Barta bounds for the even (1,3) level of charges 4 and −1 in a plane at R = 10

An electron in ℝ² has H = −½Δ − 4/r_A + 1/r_B in atomic units, with A and B fixed 10 apart. With ξ = (r_A+r_B)/10 and η = (r_B−r_A)/10, the even (1,3) state is f(ξ)g(η), where f has one node and g has 3 nodes. We enclose its energy E without any integral.

Bounds are rounded outwards (lower ones down, upper ones up). Gaps come from the printed bounds.

For E = −(1/50)p², 2r_Ar_B(H−E) acts on fg as the sum of
X = −(ξ²−1)∂² − ξ∂ + p²(ξ²−1) − 30ξ and Y = −(1−η²)∂² + η∂ + p²(1−η²) − 50η.
X's second eigenvalue α and Y's fourth β grow with p and cancel at this level, so α + β ≥ 0 at some p proves E ≥ −(1/50)p². Barta's inequality, applied between the nodes, keeps them within the ranges of Xf/f and Yg/g for trial functions with the right numbers of nodes. These ratios have poles unless Xf and Yg vanish at the nodes.

From below, take p = 3.72, t = (ξ−1)/(ξ+1) in [0,1), and f = (ξ+1)^(3.5323) e^(−3.72ξ)h(t). Then Xf/f has the term (7.44×4.0323 − 30)ξ ≥ 0.000312, and the rest is −28.0465 − 10.7110t − [t(1−t)²h″ + (0.5 − 9.8154t − 5.5646t²)h′]/h. Put h = (t−0.05274)exp(∫v dt) with v ≈ 0.3502, which makes Xf vanish at 0.05274. That makes the rest
−18.7411 − 0.4683t + 1.4934t² − 0.1226t³,
whose turning and end values are −18.7411 at t = 0, −18.7783 at 0.16 and −17.8385 at 1. Adding the ξ term's 0.000312, α ≥ −18.778.
Put g = (η−0.4981)(η−0.8337)(η−0.9821)exp(∫v dη) with v = ℓ + (η−0.4981)(η−0.8337)(η−0.9821)(−0.3253), where ℓ ≈ 5.8717 − 1.1389η + 0.2929η² has the least degree that makes Yg vanish at 0.4981, 0.8337 and 0.9821. Then Yg/g = 13.8384 − 50η − 13.8384η² − (1−η²)(34.3531 − 18.3176η + 14.4691η² − 7.4606η³ + 2.1990η⁴ − 0.6803η⁵ + 0.1058η⁶) + η(6.0044 − 1.6995η + 1.0456η² − 0.3253η³) − (−39.3936 − 26.3087η + 4.6474η² − 4.7684η³ + 1.9518η⁴), the last bracket coming from differentiating the factor (η−0.4981)(η−0.8337)(η−0.9821). That is
18.8790 + 0.6307η − 0.3013η² − 5.0431η³ + 9.9930η⁴ − 6.7803η⁵ + 2.0932η⁶ − 0.6803η⁷ + 0.1058η⁸,
whose turning and end values are 42.6426 at η = −1, 18.7969 at −0.18, 18.9722 at 0.27, 18.8991 at 0.71, 18.9116 at 0.91 and 18.8968 at 1. So β ≥ 18.796, α + β ≥ 0.018, and E ≥ −(1/50)(3.72)² ≥ −0.2768. Here and below, coefficients are shown rounded, but each step and value uses the exact ones.

From above, take p = 3.5, and f = (ξ+1)^(3.7857) e^(−3.5ξ)h(t). Then Xf/f has the term (7×4.2857 − 30)ξ ≤ −0.0001, and the rest is −28.393 − 12.439t − [t(1−t)²h″ + (0.5 − 8.4286t − 6.0714t²)h′]/h. Put h = (t−0.06159)exp(∫v dt) with v ≈ 0.389, which makes Xf vanish at 0.06159. That makes the rest
−20.469 − 1.737t + 1.884t² − 0.151t³,
whose turning and end values are −20.469 at t = 0, −20.885 at 0.49 and −20.473 at 1. Adding the ξ term's −0.0001, α ≤ −20.46.
Put g = (η−0.5008)(η−0.8339)(η−0.9818)exp(∫v dη) with v = ℓ + (η−0.5008)(η−0.8339)(η−0.9818)(−6.3788), where ℓ ≈ 4.493 + 3.465η − 3.242η² has the least degree that makes Yg vanish at 0.5008, 0.8339 and 0.9818. Then Yg/g = 12.25 − 50η − 12.25η² − (1−η²)(42.975 − 84.380η + 201.964η² − 265.030η³ + 229.453η⁴ − 147.147η⁵ + 40.689η⁶) + η(7.109 − 7.558η + 11.534η² − 6.379η³) − (−48.619 + 9.025η − 21.996η² − 39.652η³ + 38.273η⁴)
= 17.895 + 32.464η − 156.801η² + 231.835η³ − 72.140η⁴ − 117.882η⁵ + 188.764η⁶ − 147.147η⁷ + 40.689η⁸,
whose turning and end values are 19.137 at η = −1, −131.580 at −0.78, 19.975 at 0.15, 17.654 at 0.52, 19.734 at 0.86 and 17.675 at 1. So β ≤ 19.98, α + β ≤ −0.48, and E ≤ −(1/50)(3.5)² ≤ −0.245.

At p = 3.72, α's floor −18.778 becomes −36.58 with the node 0.05274 at 0.04274 and −20.71 with the node 0.05274 at 0.06274. At p = 3.72, β's floor 18.796 becomes −28.00 with the node 0.4981 at 0.4481, −882.97 with the node 0.4981 at 0.5481, −9839.01 with the node 0.8337 at 0.7837, −71636.51 with the node 0.8337 at 0.8837, −322394.73 with the node 0.9821 at 0.9321 and 18.61 without the coefficient −0.3253. Without (ξ+1)^(3.5323), Xf/f would fall like −26.28ξ and give no bound.

Tuning p, the nodes and the polynomials in the two exponents, of the listed degrees in t and η, gives these bounds on E. It starts from a fit to the finite-difference results below. The slack is how far the floors lie under α and β at the true p.
degrees | lower | upper | gap/(−E) | slack under α, β | time
1, 3 | −0.277 | −0.200 | 28% | 0.02, 0.1 | 0.1 s
1, 4 | −0.276 | −0.252 | 8.7% | 0.02, 0.04 | 0.2 s
2, 5 | −0.2752 | −0.2676 | 2.8% | 0.004, 0.01 | 0.2 s
2, 6 | −0.2751 | −0.2723 | 1.0% | 0.004, 0.006 | 0.2 s
3, 7 | −0.27499 | −0.27401 | 0.36% | 3×10⁻⁵, 0.004 | 0.2 s
4, 9 | −0.27495 | −0.27475 | 0.073% | 5×10⁻⁶, 0.0007 | 0.3 s
5, 11 | −0.274946 | −0.274868 | 0.028% | <10⁻⁶, 0.0005 | 0.5 s

Finite differences, uncertified, give E ≈ −0.274939 and α = −β ≈ −18.86, with f vanishing at t ≈ 0.053 and g vanishing at η ≈ 0.498, 0.834 and 0.982.